Eight protons and nine neutrons in the 0g9/2 shell with J = 0 and J = 2 pairing: bounds on the lowest T = 1/2 level

Eight protons and nine neutrons occupy one j = 9/2 orbit, a finite basis of 20 states, as in the simplest model of ⁹⁷Cd on a ⁸⁰Zr core. In MeV,
H = −n₀ − n₂,
where n_J counts the pairs of angular momentum J = 0, …, 9 (isospin 1 for even J, 0 for odd). Bound E, the lowest of the 25 levels with isospin T = 1/2 and any total spin I.

Bounds are rounded outwards (lower ones down, upper ones up). Gaps and percentages come from the printed numbers.

⟨H⟩ depends only on the mean n_J ≥ 0, so minimizing it under any conditions that every state obeys bounds E from below. There are 17·16/2 = 136 pairs, so E ≥ 136·(−1) = −136. Written as a sum over pairs, T² fixes Y = n₀ + n₂ + n₄ + n₆ + n₈ at T(T + 1)/2 + 3·17·15/8 = 96. These sum rules give −96.000, at n₀ = 96 and n₁ = 40.

The square of the rank-k multipole operator (k = 1, …, 9) can't be negative. Recoupled into pairs, it is G_k = 17 + 2 Σ R_k(J) n_J ≥ 0, with R_k(J) = −10(−1)^J{9/2 9/2 J; 9/2 9/2 k} (a 6j symbol). The isovector one (k ≥ 1) is G′_k = 51 + 2 (Σ_(J even) − 3 Σ_(J odd)) R_k(J) n_J ≥ 0. The three holes form pairs too. In a channel of w = 2J + 1 (singlet) or 3(2J + 1) (triplet) states, reordering the operators counts h_J = n_J + w(1 − 2·17/20) ≥ 0 of them, so n₀ ≥ 21/10, n₁ ≥ 21/10, n₂ ≥ 21/2, n₃ ≥ 49/10, n₄ ≥ 189/10, n₅ ≥ 77/10, n₆ ≥ 273/10, n₇ ≥ 21/2, n₈ ≥ 357/10 and n₉ ≥ 133/10. The SO(5) quasi-spin Casimir gives n₀ = [(17 − v)(9 − v)/4 + t(t + 1) − 3/4]/10 at seniority v and reduced isospin t. State counting allows (v, t) = (1, 1/2) and (3, 1/2), with n₀ = 16/5 and 21/10, so n₀ ≤ 16/5.

Of these 29 inequalities the minimum violates 17. Each step imposes the violated one that raises the bound most. Only the closest runners-up are named, and bounds come from the unrounded minima.
1. G′₉ = 51 − (92378 n₀ + 226746 n₁ + 50388 n₂ + 81396 n₃ + 11628 n₄ + 11628 n₅ + 969 n₆ + 513 n₇ + 19 n₈ + 3 n₉)/46189 is −337 there. Imposing G′₉ ≥ 0 gives E ≥ −46.730, at n₂ ≈ 46.73, n₈ ≈ 49.27 and n₉ = 40. In its place, n₈ ≥ 357/10 would give −60.300, G₁ (which was −252) would give −63.648 and n₆ ≥ 273/10 would give −68.700.
2. G₉ = 17 − (92378 n₀ − 75582 n₁ + 50388 n₂ − 27132 n₃ + 11628 n₄ − 3876 n₅ + 969 n₆ − 171 n₇ + 19 n₈ − n₉)/46189 is −34.0 there. Imposing G₉ ≥ 0 gives E ≥ −23.348, at n₂ ≈ 23.35, n₃ ≈ 10.22, n₅ ≈ 29.78 and n₈ ≈ 72.65. In its place, n₁ ≥ 21/10 would give −37.276, n₃ ≥ 49/10 would give −38.811 and n₄ ≥ 189/10 would give −42.373.
3. Imposing n₄ ≥ 189/10 gives E ≥ −18.992, at n₂ ≈ 18.99, n₃ ≈ 10.22, n₄ = 189/10, n₅ ≈ 29.78 and n₈ ≈ 58.11. In its place, n₀ ≥ 21/10 would give −21.597.
4. Imposing n₀ ≥ 21/10 gives E ≥ −17.241, at n₀ = 21/10, n₂ ≈ 15.14, n₃ ≈ 10.22, n₄ = 189/10, n₅ ≈ 29.78 and n₈ ≈ 59.86. In its place, n₆ ≥ 273/10 would give −18.477.
5. Imposing n₆ ≥ 273/10 gives E ≥ −16.726, at n₀ = 21/10, n₂ ≈ 14.63, n₃ ≈ 10.22, n₄ = 189/10, n₅ ≈ 29.78, n₆ = 273/10 and n₈ ≈ 33.07. In its place, G₄ (which was −55) would give −16.989.
6. Imposing n₈ ≥ 357/10 gives E ≥ −14.100, at n₀ = 21/10, n₂ = 12, n₃ = 163/36, n₄ = 189/10, n₅ ≈ 35.47, n₆ = 273/10 and n₈ = 357/10. In its place, n₁ ≥ 21/10 would give no gain.
7. Imposing n₁ ≥ 21/10 gains nothing, but moves the minimum to n₀ = 21/10, n₁ = 21/10, n₂ = 12, n₄ = 189/10, n₅ ≈ 25.68, n₆ = 273/10, n₇ ≈ 12.22 and n₈ = 357/10.
8. Imposing n₃ ≥ 49/10 gains nothing, but moves the minimum to n₀ = 21/10, n₁ = 21/10, n₂ = 12, n₃ = 49/10, n₄ = 189/10, n₆ = 273/10, n₈ = 357/10 and n₉ = 33.
9. Imposing n₅ ≥ 77/10 gains nothing, but moves the minimum to n₀ = 21/10, n₁ = 21/10, n₂ = 12, n₃ = 49/10, n₄ = 189/10, n₅ = 77/10, n₆ = 273/10, n₈ = 357/10 and n₉ = 253/10.
10. Imposing n₇ ≥ 21/2 gains nothing, but moves the minimum to n₀ = 21/10, n₁ = 21/10, n₂ = 12, n₃ = 49/10, n₄ = 189/10, n₅ = 77/10, n₆ = 273/10, n₇ = 21/2, n₈ = 357/10 and n₉ = 74/5.
11. G′₁ = 51 − (198 n₀ − 570 n₁ + 174 n₂ − 450 n₃ + 118 n₄ − 234 n₅ + 30 n₆ + 78 n₇ − 90 n₈ + 486 n₉)/99 is −1 there. Imposing G′₁ ≥ 0 gains nothing, but moves the minimum to n₀ = 21/10, n₁ = 21/10, n₂ = 12, n₃ = 49/10, n₄ = 189/10, n₅ = 627/80, n₆ = 273/10, n₇ = 21/2, n₈ = 357/10 and n₉ ≈ 14.66.
Now all 29 hold, and G′₉, G₉ and n₅ ≥ 77/10 are no longer tight. The linear program's multipliers give a certificate, in which no term after the first is negative in this sector. Using Σ n_J = 136,
H = −14.1 + h₄ + h₆ + h₈ − (Y − 96) ≥ −14.1.
Leaving out one group at a time, the linear program falls to −16.564 without the hole pairs, and can spare seniority, the G′_k, the even-rank G_k or the odd-rank G_k.

Trial states in this sector bound E from above. The one of seniority 1, with n_J ≈ 3.20, 2.18, 10.55, 5.09, 18.98, 8.00, 27.42, 10.91, 35.85, 13.82, gives E ≤ −13.745. The best T = 1/2 vector in 35 determinants (40 ms), with n_J ≈ 2.50, 2.40, 11.56, 5.10, 18.92, 7.70, 27.31, 10.55, 35.70, 14.25, gives E ≤ −14.063. The best vector's excess of 0.037 MeV over −14.100 comes from the certificate's terms (multiplier times value in the unrounded state), led by 1·0.0188 for h₄ (51%), 1·0.0142 for h₆ (38%) and 1·0.00367 for h₈ (10%). The other 1% is rounding.

For O of the form a†a†a† (T1) or a†a†a (T2), the three-body terms of O†O + OO† ≥ 0 cancel, which leaves 49 matrix conditions on the n_J, of size ≤ 10. Another minimum of the linear program satisfies them all, so they gain nothing.
conditions | E ≥ | gap | time
sum rules | −96.000 | 6487% | <1 ms
linear program | −14.100 | 2.9% | 4 ms
+ T1 | −14.100 | 2.9% | 20 ms
+ T2 | −14.100 | 2.9% | 50 ms
Gaps to the upper bound are shares of the 1.263 MeV of binding below −12.800, the mean energy of all T = 1/2 states. So −14.100 ≤ E ≤ −14.063 MeV.

For 17 nucleons, each isospin has its own value of Y, and so its own two lower bounds and upper bound:
T | levels | linear program | + T1, T2 | E ≤
1/2 | 25 | −14.10 | −14.10 | −14.06
3/2 | 10 | −14.75 | −14.59 | −14.17
This proves that T = 3/2 lies lowest, by at least 0.07 MeV.